BC¹⁰⁺ at a bond length of 2, lowest δ state: a short moment bootstrap, with its complete proof

An electron moves around two fixed nuclei on the z axis: A, of charge 6, at z = −1, and B, of charge 5, at z = 1. Its distances are a from A and b from B. E is the lowest level with angular momentum 2 about the z axis. In atomic units, without the constant Coulomb energy between A and B,
  H = −∇²/2 + V, with V = −6/a − 5/b.
A large variational calculation gives a computed E, which guides the searches but is not used in the proofs. The task is to bound E from both sides without a basis set, by a proof that can be checked by hand.

Use the prolate spheroidal coordinates λ = (a + b)/2 and μ = (a − b)/2, and let p = λ² − μ², so that λ ≥ 1, −1 ≤ μ ≤ 1 and V = μ/p − 11λ/p. The lowest state is unique and has no nodes beyond those that its symmetry forces, so it is χ times a function of λ and μ, where χ = (x + iy)². As ∇²χ = 0, ∇²(χf) = χΔf, where Δf = ∇²f + 2∇χ·∇f/χ. Then
  |∇λ|² = (λ² − 1)/p, |∇μ|² = (1 − μ²)/p, ∇λ·∇μ = 0, Δλ = 6λ/p, Δμ = −6μ/p.

Let ψ be the lowest state, ⟨X⟩ the mean of X with weight |ψ|², and g = ∇ ln(ψ/χ). For any function f, ⟨f(H − E)⟩ = 0, which after integrating by parts reads
  ⟨f|g|²/2 + f(V − E) − Δf/4⟩ = 0.
For any vector field Y, integrating by parts gives
  ⟨Y·g + div Y/2⟩ = 0,
where div includes the weight |χ|², so that div(h∇v) = ∇h·∇v + hΔv. Here Y and ∇f must stay bounded near the charges, have no jumps, and grow at most like a power, so that no boundary term is left. The bootstrap keeps a few of these identities, forgets that they come from a wave function, and allows any probability distribution of the configuration and of g that satisfies them. The bound is the lowest energy of any allowed distribution. An identity that this distribution already satisfies can't improve it alone. One that it violates may not either, if other distributions tie with it. To prove a bound, add the identities with multipliers, so that f and Y become sums. Completing the square in g gives
  ⟨f(V − E) − Δf/4 + div Y/2 − |Y|²/(2f)⟩ ≤ 0, provided that f ≥ 0.
So if the function in these brackets is nowhere negative with E₀ in place of E, then (E − E₀)⟨f⟩ ≥ 0, and E ≥ E₀. “Proved” means that this was verified rigorously for all configurations by Bernstein subdivision. Proved bounds are rounded outwards, the window comes from the printed bounds, and its percentage is rounded up. Limits are for ε → 0⁺, and a vanishing probability can still add to a mean that is large there. The distributions are rounded, so they meet even the kept identities only to within about 3% of their terms.

Each round scans a list of 18 simple identities for single additions, taking each f with its matching Y. It also looks for groups, by adding all the identities up to some degree and, if they gain, dropping the least useful in turn. It sets aside additions that gain too little, are numerically doubtful, or would bring more than 6 new identities or 12 in all. Of the rest it keeps the one with the largest estimate of ln(old gap/new gap)/(n + 1), even if another has a better bound. Here n is the number of identities added, and the gap is to the computed E. Any other additions shown are picked afterwards, and only if their bounds are worse and don't nearly tie. The tests on the distributions also come afterwards, and play no part in the choice.

Start with (1) and (2):
  (1) f = 1: ⟨|g|²⟩/2 + ⟨μ/p⟩ − 11⟨λ/p⟩ − E = 0.
  (2) Y = ∇λ: ⟨∇λ·g⟩ + 3⟨λ/p⟩ = 0.
With f = 1 and Y = 4∇λ, E ≥ −8 is proved.
The allowed distribution with the lowest energy is about this one (computed), which no wave function has:
  probability 1 at λ = 1/ε + 1, μ = 0 (far away, in the midplane), with g = −4∇λ
  probability 2.7ε at λ = 1, μ = ε − 1 (at A), with g = −4∇λ

Round 1. Some of the candidate identities, tested on this distribution with E = −8:
  (3) Y = μ∇μ: ⟨μ∇μ·g⟩ + ⟨1/p⟩/2 − 7⟨μ²/p⟩/2 = 0.
    Here the left side is 0 + 0.68 − 4.73 ≈ −4.05.
  (4) Y = ∇μ: ⟨∇μ·g⟩ − 3⟨μ/p⟩ = 0.
    Here the left side is 0 + 4.05 ≈ 4.05.
  (5) Y = λ∇μ: ⟨λ∇μ·g⟩ − 3⟨λμ/p⟩ = 0.
    Here the left side is 0 + 4.05 ≈ 4.05.
  (6) f = λμ: ⟨λμ|g|²⟩/2 + ⟨λμ²/p⟩ − 11⟨λ²μ/p⟩ − E⟨λμ⟩ = 0.
    Here the left side is 0 + 1.4 + 14.9 + 0 ≈ 16.3.
  (7) Y = λμ∇λ: ⟨λμ∇λ·g⟩ + 7⟨λ²μ/p⟩/2 − ⟨μ/p⟩/2 = 0.
    Here the left side is 0 − 4.73 + 0.68 ≈ −4.05.
Adding identities to those kept so far would give (computed):
  (3): E ≥ −4.5
  (4): E ≥ −6.7
  (5): E ≥ −7.0
  (6) and (7): no gain (meaning under about 1% of what is left to gain)
Keep (3). With f = 1 and Y = 2.7∇λ − 1.8μ∇μ, E ≥ −4.53 is proved.
The allowed distribution with the lowest energy is about this one (computed), which no wave function has:
  probability 1 at λ = 1.7, μ = −0.49 (1.2 from A), with g = −2.7∇λ − 0.882∇μ

Round 2. Some of the candidate identities, tested on this distribution with E = −4.53:
  (5) as above.
    Here the left side is −0.430 + 0.943 ≈ 0.513.
  (8) Y = μ∇λ: ⟨μ∇λ·g⟩ + 3⟨λμ/p⟩ = 0.
    Here the left side is 0.944 − 0.943 ≈ 0.001.
  (4) as above.
    Here the left side is −0.253 + 0.555 ≈ 0.302.
Adding identities to those kept so far would give (computed):
  (5): E ≥ −4.402
  (8): no gain
  (4): E ≥ −4.396
Keep (4). The optimum is near f = 1 and Y = 2.65∇λ + (0.481 − 1.35μ)∇μ.
The search goes on, and adds identities in four more rounds. A short proof is then sought for each round in turn, from the last back, and this is the latest round that gives one. The best bound proved along the way, by Bernstein subdivision, is E ≥ −4.3253, with f = 1 − 0.016λ + 0.01λ² + 0.11μ² and Y = (2.2554 + 0.26λ − 0.02λ² + 0.28μ²)∇λ + (0.465 + 0.007λ − 1.239μ − 0.144μ²)∇μ.

For a short proof, settle for E₀ = −4.4. Try larger and larger scales for the multipliers, rounding them to whole numbers one at a time and optimizing the rest again. The shortest proof found has f = 30 and Y = 79∇λ + (14 − 40μ)∇μ. Then
  Δf = 0
  div Y = −2(20 − 237λ + 42μ − 140μ²)/p
  |Y|² = 6241(λ² − 1)/p + (1 − μ²)(14 − 40μ)²/p
  U = f(V − E₀) − Δf/4 + div Y/2 = −(20 + 93λ + 12μ − 132p − 140μ²)/p
No term of f is negative, so it remains to show that 2fU ≥ |Y|². Multiply by D = λ² − μ², which is positive:
  2DU = −40 − 186λ − 24μ + 264λ² + 16μ²
  D|Y|² = −6045 − 1120μ + 6241λ² + 1404μ² + 1120μ³ − 1600μ⁴
  N = D(2fU − |Y|²) = 4845 − 5580λ + 400μ + 1679λ² − 924μ² − 1120μ³ + 1600μ⁴
N/(Df²) is lowest near λ = 1.7, μ = −0.44, so try simple squares, including some that are small there, along with factors that can't be negative in any configuration, and choose among them by linear programming:
  N = 1111(5 − 3λ)²/6 + 478(1 + μ − 3μ²)²/3 + 122(1 + 2μ)²(1 − μ)²/3 + 4μ²(1 − μ)/3 + 25(λ − 1)²/2 + 10(1 − μ²)²/3
In the final forms, every term is a product of squares and of factors that are nonnegative in the allowed ranges, so N ≥ 0 everywhere, and E ≥ −4.4.

For an upper bound, try ψ = χP exp(−S), with S = αλ and P a polynomial. With the parameters optimized (computed), a constant polynomial gives −4.2573.
For one more term in it, 10 candidates are tried. The best, and a few of those that do clearly worse, would give:
  λ: −4.2582
  μ³: −4.2674
  μ²: −4.2877
Keep μ².
The other nine are tried for the next term, and are listed in the same way:
  λμ²: −4.2877
  μ: −4.3168
  μ⁴: −4.2879
  λ²: −4.2882
  μ³: −4.3029
Keep μ.

Take S = 8λ/3 and P = 6 + 5μ² − 3μ. By the variational principle E ≤ ⟨WP² + |∇P|²/2⟩/⟨P²⟩, where ⟨X⟩ is now the mean of X with weight |χ|² exp(−2S). Here
  W = V + ΔS/2 − |∇S|²/2 = (32 − 27λ + 9μ − 32λ²)/(9p)
  P² = 36 − 36μ + 69μ² − 30μ³ + 25μ⁴
  |∇P|²/2 = (9 − 60μ + 91μ² + 60μ³ − 100μ⁴)/(2p)
The volume element times |χ|² is proportional to (1 − μ²)²(λ² − 1)²(λ² − μ²), with μ from −1 to 1 and λ from 1 to ∞. Every integrand is then a polynomial times exp(−kλ), and the integrals Aₙ of λⁿ exp(−kλ) obey Aₙ = A₀ + nAₙ₋₁/k.
With the exact means, ⟨P²⟩ ≈ 46.2187 and ⟨WP² + |∇P|²/2⟩ ≈ −199.490, which proves E ≤ −4.3162.

Together, −4.4 ≤ E ≤ −4.3162, a window of 0.0838. The continuum for this symmetry starts at 0, so the state is bound, and the window is at most 2.0% of its binding energy.